TM gap above band 2 of a rectangular photonic crystal of round rods, with plane group pg

Light in the plane of an infinite crystal obeys −∇²E = (2πν)² εE, for the field perpendicular to the plane, where ν is 1 over the vacuum wavelength. The cell is spanned by perpendicular vectors of lengths 1 and 0.8. With centres in fractional coordinates, ε = 16 in discs of radius 0.05 centred at (0.1, 0.1) and (0.9, 0.6); ε = 16 in discs of radius 0.1 centred at (1/4, 0.55) and (3/4, 0.05); and ε = 2 elsewhere. Bound max ν₂(k) and min ν₃(k) over the Brillouin zone.

Bounds, including that on |k|, are rounded outwards (lower ones down, upper ones up). So are the percentages that bound gap/midgap, which come from the printed bounds on ν.

Wave vectors are listed in the reciprocal basis, so exp(2πi G·r) is periodic for integers G = (h, j), and |G|² = h² + 1.5625j². The discs fill f = 2×π×0.05²/0.8 ≈ 0.01963 and 2×π×0.1²/0.8 ≈ 0.07854 of the cell. So ε has mean 3.374 and Fourier coefficients 14 × Σ f F S, where F = 2J₁(x)/x at x = 2π|G| × radius, and S is the mean of exp(−2πi G·r) over the centres. These are the first few, with each entry calculated from unrounded values:

G | G² | x | F | S | coefficient
(1, 0) | 1 | 0.31, 0.63 | 0.988, 0.951 | 0.809, 0 | 0.220
(0, 1) | 1.5625 | 0.39, 0.79 | 0.981, 0.925 | 0, 0 | 0
(1, 1) | 2.5625 | 0.50, 1.01 | 0.969, 0.879 | −0.345 − 0.476i, 0.309 + 0.951i | 0.207 + 0.792i
(2, 0) | 4 | 0.63, 1.26 | 0.951, 0.815 | 0.309, −1 | −0.816
(2, 1) | 5.5625 | 0.74, 1.48 | 0.933, 0.749 | −0.559 − 0.769i, 0 | −0.143 − 0.197i
(0, 2) | 6.25 | 0.79, 1.57 | 0.925, 0.722 | 0.309 − 0.951i, 0.809 − 0.588i | 0.721 − 0.708i
(1, 2) | 7.25 | 0.85, 1.69 | 0.913, 0.682 | 0.25 − 0.769i, 0 | 0.063 − 0.193i

Write [g] for a function's matrix in the kept plane waves. Ritz's method, with [ε], gives upper bounds. By Cauchy–Schwarz, multiplication by a positive g is at least the operator that is [1/g]⁻¹ on those waves and 0 on the rest. Apply that to g = c − ε, with a constant c > 16. The omitted waves then decouple and see ε = c. So replacing [ε] by c − [1/g]⁻¹ gives lower bounds, so long as each omitted wave has |k + G|² ≥ cν².

For example, at k = (1/2, 0) keep the two waves with |k + G|² = 0.25, the next having 1.8125. The better standing wave puts 0.0982 + 0.0157 of its square in the discs, so its Ritz value is ν² ≈ 0.25/(0.1139×16 + 0.8861×2), and ν₁ ≤ 0.264. For ν = 0.232, c ≈ 33.67, and the replacement's larger eigenvalue is c − 1/(0.1139×0.056593 + 0.8861×0.031576) ≈ 4.622, at most |k|²/ν² ≈ 4.645. So ν₁ ≥ 0.232 there.

Symmetry and time reversal leave 1/4 of the zone, a quadrilateral with corners Γ = (0, 0), X = (1/2, 0), Y = (0, 1/2) and S = (1/2, 1/2). There |k| ≤ 0.8004, so c = (least omitted |G| − 0.8004)²/0.62², rounded down, serves up to ν = 0.62. Where a coarse search puts the edges:

waves | next G² | c | ν₂ at Γ | ν₃ at S | time
15 | 6.25 | 7.51 | ≤ 0.435, no lower bound | ≤ 0.496, no lower bound | 4 ms
47 | 18.0625 | 30.9 | [0.403, 0.421] | [0.460, 0.490] | 14 ms
133 | 55.0625 | 114 | [0.4164, 0.4188] | [0.4847, 0.4876] | 78 ms
353 | 140.5625 | 317 | [0.41800, 0.41846] | [0.48659, 0.48710] | 1.0 s

With 353 waves, the symmetry points and corners have:

k | vacuum ν² | ν₂ | ν₃
Γ | 0, 1 (×2) | [0.418, 0.419] | [0.580, 0.581]
X | 1/4 (×2), 29/16 (×4) | [0.270, 0.272] | [0.578, 0.580]
Y | 0.39 (×2), 1.39 (×4) | [0.320, 0.321] | [0.558, 0.559]
S | 0.64 (×4) | [0.362, 0.363] | [0.486, 0.488]

The quadratic form is convex in k. So on a triangle, the top Ritz value in the centre's two lowest states is greatest at a corner, and bounds ν₂ from above. Five triangles give ν₂ ≤ 0.4555:

corners | its ν there
Γ, Y, (1/4, 1/4) | 0.4555, 0.4018, 0.4023
Γ, (1/4, 0), (1/4, 1/4) | 0.4414, 0.3793, 0.3921
(1/4, 0), X, (1/4, 1/4) | 0.3746, 0.2795, 0.4001
(1/4, 1/4), Y, S | 0.4232, 0.3549, 0.4016
(1/4, 1/4), X, S | 0.3981, 0.2850, 0.4115

For ν₃, take the lower-bound form, replace it by its tangent in k at the centre, and add a large penalty, of rank two, on its own two lowest states there. The least eigenvalue is then at most ν₃², and concave in k, so it's least at a corner. Five triangles give ν₃ ≥ 0.4344:

corners | its ν there
Γ, Y, (1/4, 1/4) | 0.5550, 0.4797, 0.5218
Γ, X, (1/4, 1/4) | 0.5441, 0.5562, 0.5234
(1/4, 1/4), Y, S | 0.5023, 0.5266, 0.4344
(1/4, 1/4), X, (1/2, 1/4) | 0.5178, 0.5694, 0.5392
(1/4, 1/4), (1/2, 1/4), S | 0.5268, 0.5335, 0.4432

Now bisect the worst cell repeatedly, each half keeping its parent's bound if that is better.

triangles | max ν₂ ≤ | min ν₃ ≥ | gap/midgap ≥ | time
2 + 2 | 0.4898 | 0.3744 | not proved | 0.7 s
5 + 5 | 0.4555 | 0.4344 | not proved | 1.9 s
20 + 20 | 0.4196 | 0.4851 | 14.4% | 9.7 s
80 + 80 | 0.4185 | 0.4864 | 15.0% | 41 s

So 0.4185 < ν < 0.4864 has no TM mode. Conversely ν₂ ≥ 0.4180 at Γ and ν₃ ≤ 0.4870 at (1/2, 31/64), which encloses both edges and limits the ratio to 15.3%. Before rounding, the cutoff's uncertainty in those two levels makes up 96% of the enclosures' combined width. Those two Ritz states hold 83% and 35% of their electric energy where ε = 16.

TE modes fill this gap: band 2 runs from below 0.331 at X to above 0.611 at Γ.

With 147 waves and other sizes:

radius | max ν₂ | min ν₃
0.035, 0.085 | [0.452, 0.457] | [0.521, 0.525]
0.045, 0.095 | [0.426, 0.431] | [0.496, 0.501]
0.055, 0.105 | [0.405, 0.409] | [0.470, 0.474]
0.065, 0.115 | [0.386, 0.389] | [0.443, 0.447]

Raising ε anywhere lowers every frequency, so 0.431 < ν < 0.47 stays free of TM modes even if each radius errs independently by up to 0.005.